Exactly solvable pieces for the SU(3) Heisenberg model on a partly diamond-decorated trellis lattice, J = (1/2, 1, 1/4, 1/4)

SU(3) spins, each with three colours, sit on the infinite trellis lattice with each bond of one kind replaced by a bonded pair of sites, each joined to both its ends. Its 2D cell has six sites (A1, A2, B1 to B4), and A1(1,0) is A1 shifted by (1,0) cells. Each cell's 13 bonds form four symmetry classes:
class 1, J₁ = 1/2: A1–A1(1,0), A2–A2(1,0) (original bonds, making chains)
class 2, J₂ = 1: A1–B1, A1–B2, A1–B3, A1–B4, A2–B1(−1,0), A2–B2, A2–B3(−1,0), A2–B4 (making one-dimensional strands)
class 3, J₃ = 1/4: B1–B3, B2–B4 (making dimers)
class 4, J₄ = 1/4: A1–A2(0,1) (original bonds, making dimers)
H = Σ J Pᵢⱼ counts each bond once, and Pᵢⱼ swaps two sites' colours. Bound the ground-state energy per site, e.

Decimal bounds are rounded outwards (lower ones down, upper ones up). Gaps and percentages come from the printed numbers.

Let pₖ be the mean of ⟨P⟩ over class k. The classes have 1/3, 4/3, 1/3 and 1/6 bonds per site, so e = (1/6)p₁ + (4/3)p₂ + (1/12)p₃ + (1/24)p₄. An operator inequality on a small piece, averaged over its symmetry copies, constrains p₁, p₂, p₃ and p₄ in any state. Minimizing e under such constraints gives a lower bound. A piece's sites are numbered as listed. The sum C of all swaps within a set equals Σ (column − row) over the boxes of its Young diagram, which has at most three rows, and subsets' diagrams combine by the Littlewood–Richardson rule. Diagrams are given by row lengths, in the order of the C terms.

Single bonds allow −1 ≤ p₁, p₂, p₃, p₄ ≤ 1, so e ≥ −13/8, with the optimum p = (−1, −1, −1, −1).

Stars.
(a) On the three-arm star {B1, A1, B3, A2(1,0)}, P₁₂+P₁₃+P₁₄ = C(1…4) − C(2…4) has minimum −2, at [2,1,1] [2,1] (C = −2, 0), and next −1, at [3,1] [3] (C = 2, 3). Its bonds 1–2, 1–4 (class 2) and 1–3 (class 3) give 2p₂ + p₃ ≥ −2, which the last optimum's −3 violates.
(b) On the four-arm star {A1, B1, B2, B3, B4}, P₁₂+P₁₃+P₁₄+P₁₅ = C(1…5) − C(2…5) has minimum −2, at [2,2,1] [2,2] (C = −2, 0) and [3,1,1] [3,1] (C = 0, 2), and next −1, at [4,1] [4] (C = 5, 6). Its four bonds of class 2 give 4p₂ ≥ −2, which the last optimum's −4 violates.
(c) On the five-arm star {A1, B1, B2, B3, B4, A2(0,1)}, P₁₂+P₁₃+P₁₄+P₁₅+P₁₆ = C(1…6) − C(2…6) has minimum −2, at [3,2,1] [3,2] (C = 0, 2) and [4,1,1] [4,1] (C = 3, 5), and next −1, for example at [2³] [2,2,1] (C = −3, −2). Its bonds 1–2, 1–3, 1–4, 1–5 (class 2) and 1–6 (class 4) give 4p₂ + p₄ ≥ −2, which the last optimum's −5 violates.
(d) On the six-arm star {A1, B1, B2, B3, B4, A1(1,0), A1(−1,0)}, P₁₂+P₁₃+P₁₄+P₁₅+P₁₆+P₁₇ = C(1…7) − C(2…7) has minimum −2, at [3,3,1] [3,3] (C = 1, 3), [4,2,1] [4,2] (C = 3, 5) and [5,1,1] [5,1] (C = 7, 9), and next −1. Its bonds 1–6, 1–7 (class 1) and 1–2, 1–3, 1–4, 1–5 (class 2) give 2p₁ + 4p₂ ≥ −2, which the last optimum's −6 violates.
By (a), (b), (c) and (d), e = (1/12)(2p₂ + p₃) + (1/6)(4p₂) + (1/24)(4p₂ + p₄) + (1/12)(2p₁ + 4p₂) ≥ −1/6 − 1/3 − 1/12 − 1/6 = −3/4, now at p = (0, −1/2, −1, 0).

Simplices gain nothing, as p = (0, −1/2, −1, 0) still satisfies the one inequality kept for these pieces: 2p₂ + p₃ ≥ −3, from equal weights on the triangle {A1, B1, B3}.

Complete multipartite pieces.
(e) On the square {A1, A2, B2, B4} (opposite corners first), P₁₃+P₁₄+P₂₃+P₂₄ = C(1…4) − C(3,4) − C(1,2) has minimum −2, at [2,1,1] [2] [1,1] (C = −2, 1, −1) and [2,2] [2] [2] (C = 0, 1, 1), up to swapping like groups of sites, and next 0, for example at [2,1,1] [1,1] [1,1] (C = −2, −1, −1). Its four bonds of class 2 give 4p₂ ≥ −2, which the last optimum's −2 just meets.
They gain nothing, as p = (0, −1/2, −1, 0) still satisfies both inequalities kept for these pieces. The other is 2p₁ + 2p₄ ≥ −2, from equal weights on the square {A1, A2(1,1), A1(1,0), A2(0,1)} (opposite corners first).

Pieces with weighted inner bonds gain nothing, as p = (0, −1/2, −1, 0) still satisfies all 18 inequalities kept for these pieces, which aren't listed here.

Trial states give upper bounds.
A group of n sites, antisymmetrized in n colours, has P = −1 inside. Between groups of n and m sites with s colours in common, ⟨P⟩ = s/(nm).
Colour {A1, B1, B3} with 1,2,3 and {A2, B2, B4} with 1,2,3, and repeat in every cell. Then p₁ = 1/3, p₂ = (4 × (−1) + 4 × 1/3)/8 = −1/3, p₃ = −1 and p₄ = 1/3, so e ≤ −11/24 < −0.4583.
Random colours have e = 13/24, and the trial state gains 1 on that.

Each row keeps the pieces above it, except in the last column. Gaps run from the exact fractions above to the −11/24 of the trial state, relative to that gain.
pieces added | inequalities kept for these pieces (the strongest for each left side) | e ≥ | gap | e ≥ from these and single bonds
single bonds | 8 | −1.6250 | 117% | −1.6250
stars | 18 | −0.7500 | 29% | −0.7500
simplices | 1 | −0.7500 | 29% | −1.6250
complete multipartite pieces | 2 | −0.7500 | 29% | −0.9167
pieces with weighted inner bonds | 18 | −0.7500 | 29% | −1.0695
The last column also rests on:
  4p₂ − p₃ ≥ −3, from weights 2 (1–2, 1–3) and −1 (2–3) on the triangle {A1, B1, B3}
  8p₂ + p₃ ≥ −5, from weights 3 (2–3, 2–4) and 1 (1–2, 1–3, 1–4) on the braced square {B1, B3, A1, A2(1,0)}
  for complete multipartite pieces, e = (1/8)p₁ + (1/12)p₃ + (1/3)(4p₂) + (1/48)(2p₁ + 2p₄) ≥ −1/8 − 1/12 − 2/3 − 1/24 = −11/12
  for pieces with weighted inner bonds, e = (1/6)p₁ + (1/24)p₄ + (1/18)(4p₂ − p₃) + (5/36)(8p₂ + p₃) ≥ −1/6 − 1/24 − 1/6 − 25/36 = −77/72
Of the inequalities kept in all rows together, 30 aren't printed above, as no bound in the table needs them.

So −0.7500 ≤ e ≤ −0.4583. The trial state leaves slack 1/3 in (a), 2/3 in (b), 1 in (c) and 4/3 in (d). Multiplied by 1/12, 1/6, 1/24 and 1/12, that is 10%, 38%, 14% and 38% of the gap of 7/24. With e ≤ −11/24, single bonds and the lettered inequalities force p₁ ≥ −0.667; −0.500 ≤ p₂ ≤ −0.166. Separable pairs have p₂ ≥ 0, so there are entangled bonds in class 2.

With unweighted pieces alone, the bound depends on the number of colours as follows:
colours | inequalities that decide | e ≥
2 | 4p₂ ≥ −1 (four-arm star); 4p₂ + p₄ ≥ −1 (five-arm star); 2p₁ + 4p₂ ≥ −1 (six-arm star); 2p₂ + p₃ ≥ 0 (triangle) | −7/24
3 | 2p₂ + p₃ ≥ −2 (three-arm star); 4p₂ ≥ −2 (four-arm star); 4p₂ + p₄ ≥ −2 (five-arm star); 2p₁ + 4p₂ ≥ −2 (six-arm star) | −3/4
4 | p₃ ≥ −1 (bond); 4p₂ ≥ −3 (four-arm star); 4p₂ + p₄ ≥ −3 (five-arm star); 2p₁ + 4p₂ ≥ −3 (six-arm star) | −13/12
5 | p₂ ≥ −1 (bond); p₃ ≥ −1 (bond); 4p₂ + p₄ ≥ −4 (five-arm star); 2p₁ + 4p₂ ≥ −4 (six-arm star) | −17/12
6 | p₂ ≥ −1 (bond); p₃ ≥ −1 (bond); 2p₁ + 4p₂ ≥ −5 (six-arm star); 2p₁ + 4p₂ + p₄ ≥ −5 (seven-arm star) | −3/2
8 | p₁ ≥ −1 (bond); p₂ ≥ −1 (bond); p₃ ≥ −1 (bond); p₄ ≥ −1 (bond) | −13/8